Bound states of a network with nine attractive vertices and three leads

The wires are AB, AC, AD, CI, EG, EH, HJ, JK, KM of length 1; BE, EF, HI, KL of length 2. Half-infinite leads start at C, H and I. A continuous ψ has the energy ∫ψ′² + Σαψ(vertex)², with α = −3/2 at F and M; α = −1 at D, G and K; α = −1/2 at B, E, I and J; α = 0 at A, C, H and L. Count the levels λ = −κ² below the continuum, and bound them.

Bounds on λ and κ are rounded outwards (lower ones down, upper ones up), and for the supersolution κ coth κℓ is rounded down and κ/sinh κℓ up. Percentages and factors come from the printed bounds, and are rounded up.

For given vertex values, named after the vertices, the least energy is approached with ψ linear on the wires and nearly constant on the leads:

3A² + B² + 2C² + 5E²/2 − F² + 5H²/2 + I² + 3J²/2 + 3K²/2 + L²/2 − M²/2 − 2AB − 2AC − 2AD − BE − 2CI − EF − 2EG − 2EH − HI − 2HJ − 2JK − KL − 2KM
= −(F + E/2)² + (1/2)(L − K)² − (1/2)(M + 2K)² + 3(K − J/3)² + (7/6)(J − 6H/7)² + (B − A − E/2)² + 2(C − A/2 − I/2)² + (23/14)(H − 14E/23 − 7I/23)² + (8/23)(I − 23A/16 − 7E/8)² + (25/32)(A − 32D/25 − 6E/5)² − (32/25)(D + 15E/16)² + (13/8)(E − 8G/13)² − (8/13)G².

With four negative squares, there are exactly four negative levels.

Cutting every wire at its midpoint lowers all levels, and forcing ψ = 0 at a vertex's neighbours raises the lowest. Either way, each attractive vertex is left at the centre of a star, whose κ solves one equation.

vertex | cut star | pinned star
B | κ[tanh(κ/2) + tanh(κ)] = 1/2, κ ≤ 0.602 | unbound: Σ1/ℓ = 3/2 ≥ 1/2
D, G | κ[tanh(κ/2)] = 1, κ ≤ 1.544 | unbound: Σ1/ℓ = 1 ≥ 1
E | κ[2 tanh(κ/2) + 2 tanh(κ)] = 1/2, κ ≤ 0.417 | unbound: Σ1/ℓ = 3 ≥ 1/2
F | κ[tanh(κ)] = 3/2, κ ≤ 1.622 | κ[coth(2κ)] = 3/2, κ ≥ 1.49
I | κ[1 + tanh(κ/2) + tanh(κ)] = 1/2, κ ≤ 0.336 | unbound: Σ1/ℓ = 3/2 ≥ 1/2
J | κ[2 tanh(κ/2)] = 1/2, κ ≤ 0.723 | unbound: Σ1/ℓ = 2 ≥ 1/2
K | κ[2 tanh(κ/2) + tanh(κ)] = 1, κ ≤ 0.745 | unbound: Σ1/ℓ = 5/2 ≥ 1
M | κ[tanh(κ/2)] = 3/2, κ ≤ 1.981 | κ[coth(κ)] = 3/2, κ ≥ 1.28

So −3.93 ≤ λ₁ ≤ −2.22.

For given vertex values, the least energy plus κ²∫ψ² is a quadratic form. Its matrix Q has the diagonal α + κ×(leads) + Σκ coth κℓ and the off-diagonals −κ/sinh κℓ. At κ = 1.5, (κ coth κℓ, κ/sinh κℓ) is (1.657, 0.705) for ℓ = 1; (1.507, 0.150) for ℓ = 2. Rounded down and applied to (1, 1, 1, 2, 1, 22, 2, 1, 1, 1, 2, 1, 9), Q gives

A: 4.971×1 − 0.705×(1 + 1 + 2) = 2.151
B: 2.664×1 − 0.705×1 − 0.150×1 = 1.809
C: 4.814×1 − 0.705×(1 + 1) = 3.404
D: 0.657×2 − 0.705×1 = 0.609
E: 5.828×1 − 0.150×(1 + 22) − 0.705×(2 + 1) = 0.263
F: 0.007×22 − 0.150×1 = 0.004
G: 0.657×2 − 0.705×1 = 0.609
H: 6.321×1 − 0.705×(1 + 1) − 0.150×1 = 4.761
I: 4.164×1 − 0.705×1 − 0.150×1 = 3.309
J: 2.814×1 − 0.705×(1 + 2) = 0.699
K: 3.821×2 − 0.705×(1 + 9) − 0.150×1 = 0.442
L: 1.507×1 − 0.150×2 = 1.207
M: 0.157×9 − 0.705×2 = 0.003

Such a positive vector with no negative row (a supersolution) makes Q positive semidefinite, so λ₁ ≥ −2.25. In general Q has one negative pivot for each level below −κ². Take the pivots from A to M.

At κ = 1.498 they are 4.97, 2.56, 4.71, 0.549, 5.81, 0.0016, 0.366, 5.80, 4.05, 2.73, 3.63, 1.50, 0.018, and at 1.497 the negative one is H's −1.9, so −2.2441 ≤ λ₁ ≤ −2.2410.
At κ = 1.48 they are 4.93, 2.53, 4.66, 0.533, 5.75, −0.016, 0.576, 6.18, 4.00, 2.70, 3.58, 1.48, 0.00026, and at 1.479 the negative ones are F's −0.017 and M's −0.00074, so −2.1904 ≤ λ₂ ≤ −2.1874.
At κ = 0.897 they are 3.76, 1.50, 3.17, 0.0053, 3.46, −0.579, 0.043, 3.10, 0.699, 1.62, 1.98, 0.901, −0.654, and at 0.896 the negative ones are F's −0.58, I's −0.11 and M's −0.61, so −0.8047 ≤ λ₃ ≤ −0.8028.
At κ = 0.828 they are 3.66, 1.39, 3.01, −0.056, 3.70, −0.638, 0.012, 0.471, 2.24, 0.230, −1.14, 0.985, 0.351, and at 0.827 the negative ones are D's −0.057, F's −0.64, J's −1.8 and M's −0.58, so −0.6856 ≤ λ₄ ≤ −0.6839.

Against those upper bounds, κ² of the deepest cut stars overstates the binding energies by at most 76%, 21%, a factor of 3.0 and a factor of 3.5, and the supersolution, with κ set just above the numerical ground state's, overstates the first by at most 0.41%.

With R the inverse of the zero-energy form's matrix, changing one α by −1/Rᵥᵥ makes that form singular, and a level passes through zero.

vertex | α | Rᵥᵥ | the count becomes
A | 0 | 0 | 4 for every α
B | −1/2 | 1 | 5 for α < −3/2
C | 0 | 39/32 | 5 for α < −32/39 ≈ −0.821
D | −1 | −25/32 | 3 for α ≥ 7/25 ≈ 0.280
E | −1/2 | 0 | 4 for every α
F | −3/2 | −1 | 3 for α ≥ −1/2
G | −1 | −13/8 | 3 for α ≥ −5/13 ≈ −0.385
H | 0 | 7/8 | 5 for α < −8/7 ≈ −1.14
I | −1/2 | 23/8 | 5 for α < −39/46 ≈ −0.848
J | −1/2 | 3/2 | 5 for α < −7/6 ≈ −1.17
K | −1 | 1/2 | 5 for α < −3
L | 0 | 5/2 | 5 for α < −2/5
M | −3/2 | 0 | 4 for every α